Gap at charge neutrality of a Dirac cone in a hexagonal superlattice with plane group p6mm

In the infinite plane, H = σ·p + U + mσz with p = −i∇ and

U = −0.1 C₂
m = 0.2 − 0.1 C₁ − 0.05 C₃
C₁ = cos x + cos y + cos(x − y)
C₂ = cos(2x − y) + cos(x − 2y) + cos(x + y)
C₃ = cos 2x + cos 2y + cos(2x − 2y)

The coordinates are the phases of the reciprocal basis vectors b₁ and b₂, the second anticlockwise of the first, and energies are in units of ħ|b₁| times the cone's velocity. Reciprocal vectors G = (h, j) have integer entries, and |G|² = h² + hj + j². Number the bands in order as …, −1, 1, …, continuing from the bare cones. Bound Δ = min E₁(k) − max E₋₁(k).

Bounds, including those on ‖W‖ and |k| below, are rounded outwards (lower ones down, upper ones up). Percentages and bounds on Δ come from the printed numbers.

Subdivision and term-by-term estimates bound the two entries of W = U + mσz: −0.55 ≤ 0.2 − 0.1 C₁ − 0.1 C₂ − 0.05 C₃ ≤ 0.36 and −0.73 ≤ −0.2 + 0.1 C₁ − 0.1 C₂ + 0.05 C₃ ≤ −0.04. So ‖W‖ ≤ 0.73.

H has no lowest level, so a truncated matrix A gives no bound by itself. In the window |E| < 0.61, and for |k| ≤ 0.578, an omitted wave keeps a margin d = |G| − 0.578 − 0.73 − 0.61. If every d is positive, the omitted block of H − E has an inverse between ±1/d, even while W is being switched on. So by the Schur complement, with N states kept, bands −1 and 1 lie between levels N/2 and N/2 + 1 of A − R and the same levels of A + R, where R = Σ W|p⟩⟨p|W/d over the omitted states. A bound counts only if it falls inside the window. Where a coarse search puts the edges:

states | least d | E₋₁ at Γ, in A | certified | E₁ at Γ, in A | certified
14 | (√3 − 0.578) − 1.34 ≈ −0.19 | −0.1937 | no bound | 0.1948 | no bound
38 | (√7 − 0.578) − 1.34 ≈ 0.73 | −0.19095 | [−0.19109, −0.19080] | 0.19411 | [0.19404, 0.19418]

In A, E₋₁ is too low with 14 states, and E₁ is too high with 14 states. The lattice's symmetries, with the spin turned to match and time reversed for each reflection, leave 1/12 of the zone, a triangle with corners Γ = (0, 0), M = (1/2, 0) and K = (1/3, 1/3).

k | bare cones | E₋₁ | E₁
Γ | 0, 0 | [−0.192, −0.190] | [0.194, 0.195]
M | −0.50, 0.50 | [−0.483, −0.474] | [0.477, 0.488]
K | −0.58, 0.58 | [−0.531, −0.522] | [0.522, 0.538]

A is affine in k. On a triangle, the top Ritz value of A + R in the centre's states up to band −1 is convex, and so greatest at a corner. Six triangles give E₋₁ ≤ −0.181:

corners | top Ritz value there
Γ, (1/8, 0), (1/24, 1/24) | −0.181, −0.218, −0.201
(1/24, 1/24), (1/8, 0), (1/12, 1/12) | −0.200, −0.222, −0.233
(1/12, 1/12), (1/4, 0), (1/6, 1/6) | −0.229, −0.297, −0.331
(1/8, 0), (1/4, 0), (1/12, 1/12) | −0.223, −0.300, −0.229
(1/6, 1/6), M, K | −0.327, −0.452, −0.508
(1/4, 0), M, (1/6, 1/6) | −0.302, −0.466, −0.319

For E₁, add to A − R a large multiple of the projector on the centre's states up to band −1. By its rank, the least eigenvalue is still at most the level that bounds E₁. That is concave, and so least at a corner. Six triangles give E₁ ≥ 0.184:

corners | least eigenvalue there
Γ, (1/8, 0), (1/24, 1/24) | 0.184, 0.221, 0.205
(1/24, 1/24), (1/8, 0), (1/12, 1/12) | 0.203, 0.225, 0.236
(1/12, 1/12), (1/4, 0), (1/6, 1/6) | 0.232, 0.300, 0.334
(1/8, 0), (1/4, 0), (1/12, 1/12) | 0.226, 0.303, 0.232
(1/6, 1/6), M, K | 0.330, 0.456, 0.508
(1/4, 0), M, (1/6, 1/6) | 0.306, 0.469, 0.322

Conversely, E₋₁ ≥ −0.19109 at Γ and E₁ ≤ 0.19418 there too, so Δ ≤ 0.38527. The slack is the distance to that, as a share of its size. Now bisect the worst cell repeatedly, each half keeping its parent's bound if that is better.

triangles | max E₋₁ ≤ | min E₁ ≥ | Δ ≥ | slack | time
6 + 6 | −0.181 | 0.184 | 0.365 | 5.3% | 72 ms
24 + 24 | −0.19080 | 0.19404 | 0.38484 | 0.11% | 0.3 s

So 0.38484 ≤ Δ ≤ 0.38527. Discarding the cells whose bounds rule them out puts the maximum within 0.019 of Γ and the minimum within 0.016 of Γ, up to symmetry.